Ground state of a quantum graph with three independent loops and two Dirichlet ends

The wires are AE, DE of length 2; AB, AC, BE, CD, BO, DO of length 3; CE of length 6. On each, the Hamiltonian is −d²/dx². At an end marked O, ψ = 0. At the vertices A to E, ψ is continuous and its outgoing slopes add up to zero. Bound the lowest level λ₁.

Bounds are rounded outwards (lower ones down, upper ones up), and the tabulated energies are rounded up. Gaps come from the printed bounds.

The total length is 28, and every point has two routes to O that share no wire, so rearrangement onto an interval gives λ₁ ≥ π²/784 ≥ 0.0125.

The torsion function w solves −w″ = 1. Its vertex values, named after the vertices, obey Σ(own − neighbour's)/ℓ = Σℓ/2, summed over a vertex's wires, of lengths ℓ:

7A − 2B − 2C − 3E = 24
−2A + 6B − 2E = 27
−2A + 5C − 2D − E = 36
−2C + 7D − 3E = 24
−3A − 2B − C − 3D + 9E = 39

So (A, B, C, D, E) = (20825, 15575, 21977, 16375, 20149)/426.

wire | ℓ | w, with x from the first end | maximum | ∫w | ∫w²
AB | 3 | 20825/426 − 1111x/426 − x²/2 | 48.88 at A | 130.4 | 5708
AC | 3 | 20825/426 + 341x/142 − x²/2 | 51.77 at x = 341/142 | 153.0 | 7801
AE | 2 | 20825/426 + 44x/213 − x²/2 | 48.91 at x = 44/213 | 96.8 | 4690
BE | 3 | 15575/426 + 6491x/1278 − x²/2 | 47.30 at E | 128.0 | 5494
CD | 3 | 21977/426 − 3685x/1278 − x²/2 | 51.59 at C | 137.3 | 6327
CE | 6 | 21977/426 + 1460x/639 − x²/2 | 54.20 at x = 1460/639 | 314.7 | 16522
DE | 2 | 16375/426 + 771x/142 − x²/2 | 47.30 at E | 86.4 | 3746
BO | 3 | 15575/426 − 6829x/639 − x²/2 | 36.56 at B | 57.1 | 1421
DO | 3 | 16375/426 − 7229x/639 − x²/2 | 38.44 at D | 59.9 | 1566

For a positive function, the least value of −w″/w is a lower bound (Barta), so λ₁ ≥ 1/max w ≥ 0.01845. As a trial state, w gives λ₁ ≤ ∫w/∫w² ≈ 1164/53275, at most 0.02185.

A bound on λ₂ comes from the trace of the Green function. Between vertices it is the inverse R of the conductance matrix, and 213R has the lower triangle

A: 583
B: 334 427
C: 439 280 655
D: 305 212 359 427
E: 419 308 401 331 505

Setting ψ = 0 at all vertices lowers no level, and reduces Σ1/λₙ by T = Σℓ(Rᵤᵤ + Rᵤᵥ + Rᵥᵥ)/3 = (4032 + 5031 + 3014 + 3720 + 4323 + 9366 + 2526 + 1281 + 1281)/639 = 34574/639. It leaves the lowest levels π²/36 and π²/9. So 1/λ₁ ≤ T + 36/π², or λ₁ ≥ 0.01731, and 1/λ₂ ≤ T + 45/π² − 1/0.02185, or λ₂ ≥ 0.0775.

With more digits, the energy of w is 1163.63/53275.1 ≈ 0.021842, and its variance is 28/53275.1 − 0.021842² ≈ 4.85×10⁻⁵. Temple's bound is 0.021842 − 4.85×10⁻⁵/(0.0775 − 0.021842), so λ₁ ≥ 0.02097, above Barta's 0.01845. Each further step solves −v″ = w and replaces w by v. The table gives its energy and variance, and Temple's bound both with λ₂ ≥ 0.0775 and with λ₂ ≥ 0.19, which an exact count of levels proves.

step | upper | variance | lower, with 0.0775 | with 0.19 | smaller gap/upper | time so far
1 | 0.021842 | 4.85×10⁻⁵ | 0.02097 | 0.02155 | 1.3% | <1 ms
2 | 0.0217638018 | 1.08×10⁻⁷ | 0.02176186 | 0.02176315 | 0.0030% | 1 ms
3 | 0.0217633212 | 9.5×10⁻¹⁰ | 0.0217633041 | 0.0217633155 | 2.6×10⁻⁵% | 2 ms